A local average in the hard-core lattice gas on the triangle-centred kagome lattice

The infinite triangle-centred kagome lattice has sites A to E in each cell (x,y). The bonds are A–B, A–C(−1,0), A–E(0,−1), B–C, B–C(−1,0), B–D, B–E, B–E(0,−1), C–D, C–E, C–E(1,−1), D–E and their translates, where a bare letter means cell 0. Each site holds n = 0 or 1 particles. The Boltzmann weight has a factor (1 − nᵢnⱼ) for each bond. Bound ⟨nᵢ⟩ on site E, averaged over the lattice's symmetries, in any periodic Gibbs state.

Bounds are rounded outwards (lower ones down, upper ones up), and the gaps between them come from the printed numbers.

Averaging over lattice symmetries keeps a state Gibbs. In a Gibbs state any finite set of free sites has Boltzmann probabilities given its boundary (the Dobrushin–Lanford–Ruelle equations), but the boundary's distribution is unknown. So any quantity's average lies between its least and greatest conditional mean, and terms that average to zero by symmetry may be added to it first. The tables give these conditional means, with one boundary state for each distinct row of means, and in each ⟨X⟩ is the wanted average. Boundary states that break an exclusion, or leave the free sites no allowed state, cannot occur and are left out.

Let site 0 = B be free, with the boundary 1 = A, 2 = C, 3 = C(−1,0), 4 = D, 5 = E, 6 = E(0,−1). Take X = n₀ and Y = (n₂ + n₃ + n₅ + n₆)/4. By symmetry ⟨X⟩ = ⟨Y⟩.
boundary | odds 0:1 | X | Y | X − (X − Y) | X − (1/2)(X − Y)
000000 | 1:1 | 1/2 | 0 | 0 | 1/4
000001 | 1:0 | 0 | 1/4 | 0.250 | 0.125
000011 | 1:0 | 0 | 1/2 | 0.500 | 1/4
000100 | 1:0 | 0 | 0 | 0 | 0
X − (X − Y) is least at 000000 and 000100, so ⟨X⟩ ≥ 0. X − (1/2)(X − Y) is greatest at 000000 and 000011, so ⟨X⟩ ≤ 1/4.

Let sites 0 = A and 1 = B be free, with the boundary 2 = C(−1,0), 3 = E(0,−1), 4 = C, 5 = D, 6 = E. Take X = n₁ and Y = (n₂ + n₃)/2. By symmetry ⟨X⟩ = ⟨Y⟩.
boundary | odds 00:01:10 | X | Y | X − (X − Y) | X − (2/5)(X − Y)
00000 | 1:1:1 | 1/3 | 0 | 0 | 1/5
00001 | 1:0:1 | 0 | 0 | 0 | 0
01000 | 1:0:0 | 0 | 1/2 | 0.500 | 1/5
X − (X − Y) is least at 00000 and 00001, so ⟨X⟩ ≥ 0. X − (2/5)(X − Y) is greatest at 00000 and 01000, so ⟨X⟩ ≤ 1/5.

Let sites 0 = A, 1 = B and 2 = D be free, with the boundary 3 = C(−1,0), 4 = E(0,−1), 5 = C, 6 = E. Take X = n₁ and Y = (n₃ + n₄ + n₅ + n₆)/4. By symmetry ⟨X⟩ = ⟨Y⟩.
boundary | odds 000:001:010:100:101 | X | Y | X − (4/9)(X − Y) | X − (2/7)(X − Y)
0000 | 1:1:1:1:1 | 1/5 | 0 | 1/9 | 1/7
0001 | 1:0:0:1:0 | 0 | 1/4 | 1/9 | 0.071
0101 | 1:0:0:0:0 | 0 | 1/2 | 0.222 | 1/7
X − (4/9)(X − Y) is least at 0000 and 0001, so ⟨X⟩ ≥ 1/9. X − (2/7)(X − Y) is greatest at 0000 and 0101, so ⟨X⟩ ≤ 1/7.

Using every such identity gives a linear program for the boundary states' probabilities. Each row below adds one set of free sites, which replaces any that it contains. Gaps are relative to |⟨nᵢ⟩|, which is 0.118 at the last row's midpoint.
region added | unknowns | ⟨nᵢ⟩ ≥ | ⟨nᵢ⟩ ≤ | gap | time
each single site | 9 | 0.000 | 0.201 | 170% | <0.01 s
A, B | 7 | 0.090 | 0.143 | 45% | <0.01 s
C(−1,0), B | 37 | 0.111 | 0.126 | 13% | 0.02 s
A, B, D | 34 | 0.111 | 0.126 | 13% | 0.02 s
C(−1,0), A, B | 24 | 0.111 | 0.126 | 13% | 0.01 s
A, B, C, A(1,0) | 42 | 0.1111 | 0.1201 | 7.6% | 0.03 s
A, B, C, D, A(1,0) | 12 | 0.1111 | 0.1201 | 7.6% | 0.01 s
A, B, C, E, A(1,0), A(0,1) | 26 | 0.1111 | 0.1201 | 7.6% | 0.02 s
A, B, C, D, E, A(1,0), A(0,1) | 7 | 0.1111 | 0.1201 | 7.6% | <0.01 s
A, B, C, D, E, A(1,0), A(0,1), B(0,1) | 72 | 0.11793 | 0.11889 | 0.81% | 0.09 s

In row 10, the range is [0.0000, 0.2001] from one region and its own symmetries alone, [0.1142, 0.1201] with identities between single sites and [0.1178, 0.1189] with those between pairs. With an added weight w^(nᵢ) for each site, row 10 gives [0.1171, 0.1182] at w = 4/5, [0.1176, 0.1187] at w = 7/8, [0.1176, 0.1187] at w = 8/7 and [0.1171, 0.1182] at w = 5/4.